Ground state of 18 particles with the Riesz repulsion 1/r² on an open cylinder

18 identical classical particles lie on the cylinder ρ = 1, 0 ≤ z ≤ 4 (ρ is the distance from the z axis). Each of the 153 pairs adds v = 1/r², with r the straight-line distance. Enclose the lowest energy E₀ over all configurations.

Bounds, including the cost of any other n, are rounded outwards (lower ones down, upper ones up). Gaps come from the printed bounds, and shares of the gap are rounded so that they add up.

The tangent in r² at r = 3.25 gives v ≥ 0.18934 − 0.0089633r² (rounded outwards). All points lie in a ball of squared radius 5, so Σ_pairs r² ≤ 1620, and E₀ ≥ 14.4. A regular 18-gon at ρ = 1 has the distances 0.347, 0.684, 1, 1.286, 1.532, 1.732, 1.879, 1.97, 2. Unrounded, they give v = 8.29, 2.14, 1.00, 0.605, 0.426, 0.333, 0.283, 0.258, 0.250, so E₀ ≤ 243.

The best of 600 numerical descents (point group C2), with its particles grouped by place on the meridian, and with distances and energies from the unrounded positions:
particles | ρ | z | azimuths φ (°) | nearest r | Σv within
5 | 1 | 0 | 0 71 142 214 287 | 1.16 to 1.19 | 5.0021
4 | 1 | 1.32 to 1.35 | 66 157 247 335 | 1.36 to 1.4 | 2.5007
4 | 1 | 2.65 to 2.68 | 20 112 202 291 | 1.36 to 1.4 | 2.5007
5 | 1 | 4 | 36 106 177 250 324 | 1.16 to 1.19 | 5.0021
Pairs between rows add 6.2072 (1 with 2), 2.2563 (1 with 3), 1.3976 (1 with 4), 4.9673 (2 with 3), 2.2563 (2 with 4), 6.2072 (3 with 4). The total, verified and rounded up, gives E₀ ≤ 38.298.

Let K(x, x′) = Σ_m K_m(s, s′) cos m(φ − φ′), s being the place on the meridian. If each K_m is a positive semidefinite form in a few functions of s, then Σ_ij K, with i = j included, is a sum of squares. Subtracting it and sharing the one-body terms among the pairs gives E₀ ≥ 153 min [v − 2K(x, x′) + W(x) + W(x′)] with W = −K(x, x)/17. With functions adapted to the trial configuration above, a semidefinite program picks K at sampled positions, and the minimum is then bounded rigorously on small cells that cover all positions. Its dual, the relaxed optimum, is a pair distribution that no configuration need have. The table gives its (uncertified) particle count and mean z in zones cut midway between the rows above. Gaps are relative to 18a|v′(a)| = 25.4, with a = 1.19 the median nearest distance.
functions for m = 0, 1, … | relaxed optimum | lower bound | gap | seconds
4 3 1 | 6.05 at ≈0, 2.94 at 1.25, 2.95 at 2.74, 6.06 at 4 | 30.41 | 31% | 4.3
6 4 3 1 | 6.12 at ≈0, 2.93 at 1.49, 2.84 at 2.53, 6.11 at 4 | 34.89 | 13% | 4.3
8 6 6 4 2 | 5.31 at ≈0, 3.69 at 1.39, 3.68 at 2.62, 5.32 at 4 | 37.897 | 1.6% | 5.1
10 9 8 8 6 5 2 | 5.13 at ≈0, 3.87 at 1.35, 3.87 at 2.65, 5.13 at 4 | 38.246 | 0.20% | 9.0
13 12 11 11 10 9 7 6 3 | 5.11 at ≈0, 3.89 at 1.35, 3.89 at 2.65, 5.11 at 4 | 38.261 | 0.15% | 16

A harmonic costs nothing on a thin ring where its own sum vanishes. On the trial's first row of 5, the unrounded angles give Σ_ij cos m(φ − φ′) = 0.003, 4×10⁻⁶, 9×10⁻⁷, 0.04, 24.87, 0.1, 0.0003, 0.0002 for m = 1 to 8. Of the best kernel's gap of 0.037 (with shares from unrounded values), 45% is the trial's Σ_ij K, led by m = 0 (24%), m = 4 (12%), m = 1 (5%) and m = 5 (3%). Passing from sampled positions to whole cells loses 33%, and the rest is pairs above the minimum.

The number n of particles with 0.625 < z < 3.375 is 8 in the trial and 7.78 in the best kernel's relaxed optimum. Once n is fixed, pairs with two, one or no particles there can have separate minima. For n = 8 a new kernel gives 28 × 0.262419 + 80 × 0.249375 + 45 × 0.244024 ≥ 38.278. One more kernel is made for n = 0 to 7 together and one for n = 9 to 18 together (42 s in all), and each n takes the best bound from any kernel, the earlier ones included:
n | E, at least
0 to 5 | 39.267
6 | 38.867
7 | 38.433
8 | 38.278
9 | 38.835
10 | 39.488
11 to 18 | 40.071
Every ground state thus has n = 8, and any other n costs at least 0.13 more. In all, 38.278 ≤ E₀ ≤ 38.298, a gap of 0.079% against the tangent's 94%.